Bazley's bounds for two particles on a 3-sphere, with dipolar repulsion

Two spin-½ fermions on the surface of a 3-sphere in ℝ⁴ have H = −½(∇₁² + ∇₂²) + V, with V = 3/r³ along the chord r, for unit radius. E is the lowest level of symmetry ³Pᵉ, whose states are functions of r times x₁y₂ − x₂y₁.

Bounds are rounded outwards (lower ones down, upper ones up). Gaps come from the printed numbers.

Write the state as f(r) times the free state with orbital momenta 1 and 1. On f, H = 3 + K + V, and means ⟨…⟩ have the weight r⁴(4 − r²)^(3/2) on [0, 2]. Here Krᵏ = ¼k(k + 8) rᵏ − k(k + 3) rᵏ⁻², so Kr² = −10 + 5r² and Kr⁴ = −28r² + 12r⁴. ⟨Krᵏ⟩ = 0 and ⟨r⟩ = μ = (4096/945)/π ≈ 1.379680 give ⟨r⁻³⟩ = (63/128)μ, ⟨r⁻¹⟩ = (9/16)μ, ⟨r²⟩ = 2, ⟨r³⟩ = (24/11)μ, ⟨r⁴⟩ = 14/3, ⟨r⁵⟩ = (768/143)μ, ⟨r⁶⟩ = 12, ⟨r⁷⟩ = (2048/143)μ, ⟨r⁸⟩ = 33, ⟨r⁹⟩ = (98304/2431)μ and ⟨r¹¹⟩ = (5505024/46189)μ.

K has eigenfunctions f₀ = 1, f₁ = 1 − (1/2)r² and f₂ = 1 − (6/5)r² + (3/10)r⁴, at 0, 5 and 12, and ⟨f₁²⟩ = ⟨1 − r² + (1/4)r⁴⟩ = 1 − 2 + 7/6 = 1/6 and ⟨f₂²⟩ = ⟨1 − (12/5)r² + (51/25)r⁴ − (18/25)r⁶ + (9/100)r⁸⟩ = 1 − 24/5 + 238/25 − 216/25 + 297/100 = 1/20. If P projects on the first n, Schwarz's inequality gives Bazley's V ≥ P(PV⁻¹P)⁻¹P. K plus this smaller operator is an n × n matrix with all other levels untouched, so its levels are lower bounds. V⁻¹ = r³/3 needs
⟨f₀|r³|f₀⟩ = ⟨r³⟩ = (24/11)μ
⟨f₀|r³|f₁⟩ = ⟨r³ − (1/2)r⁵⟩ = (24/11)μ − (384/143)μ = −(72/143)μ
⟨f₁|r³|f₁⟩ = ⟨r³ − r⁵ + (1/4)r⁷⟩ = (24/11)μ − (768/143)μ + (512/143)μ = (56/143)μ
⟨f₀|r³|f₂⟩ = ⟨r³ − (6/5)r⁵ + (3/10)r⁷⟩ = (24/11)μ − (4608/715)μ + (3072/715)μ = (24/715)μ
⟨f₁|r³|f₂⟩ = ⟨r³ − (17/10)r⁵ + (9/10)r⁷ − (3/20)r⁹⟩ = (24/11)μ − (6528/715)μ + (9216/715)μ − (73728/12155)μ = −(1512/12155)μ
⟨f₂|r³|f₂⟩ = ⟨r³ − (12/5)r⁵ + (51/25)r⁷ − (18/25)r⁹ + (9/100)r¹¹⟩ = (24/11)μ − (9216/715)μ + (104448/3575)μ − (1769472/60775)μ + (12386304/1154725)μ = (504/4199)μ.
Normalized, V⁻¹ ≈ [[1.003, −0.5672, 0.06904], [−0.5672, 1.081, −0.6267], [0.06904, −0.6267, 1.104]], which is inverted before rounding.
n = 1 gives the level 3/((24/11)μ) ≈ 0.997 < 5, so E − 3 ≥ 0.996.
For n = 2, inverting and adding K gives [[1.417, 0.744], [0.744, 6.316]], with lowest eigenvalue 3.8665 − √(2.4495² + 0.744²) ≈ 1.307 < 12, so E − 3 ≥ 1.306.
For n = 3, inverting and adding K gives [[1.6274, 1.1854, 0.5711], [1.1854, 7.2431, 1.1991], [0.5711, 1.1991, 13.5507]], with lowest eigenvalue 1.379 < 21, so E − 3 ≥ 1.378.

From above, ⟨1/r³ − (1/2)/r⟩ = (63/128)μ − (9/32)μ = (27/128)μ and ⟨1/r³ − 1/r + (1/4)r⟩ = (63/128)μ − (9/16)μ + (1/4)μ = (23/128)μ give the Ritz matrix [[2.037, 2.139], [2.139, 9.462]], with lowest eigenvalue 5.7495 − √(3.7125² + 2.139²) ≈ 1.465. Here are the bounds on E − 3, with gaps relative to V's shift of this level, about 1.41.
n | lower | upper | gap
1 | 0.996 | 2.038 | 74%
2 | 1.306 | 1.466 | 11%
4 | 1.398 | 1.412 | 0.99%
8 | 1.40737 | 1.40759 | 0.016%
16 | 1.4075541 | 1.4075583 | 0.00030%
32 | 1.407555383 | 1.407555483 | 7.1×10⁻⁶%
Inner projections and Rayleigh–Ritz on 16 powers of r, odd ones included (0.11 s), give 1.4075554480 ≤ E − 3 ≤ 1.4075554521. Altogether 4.4075554480 ≤ E ≤ 4.4075554521.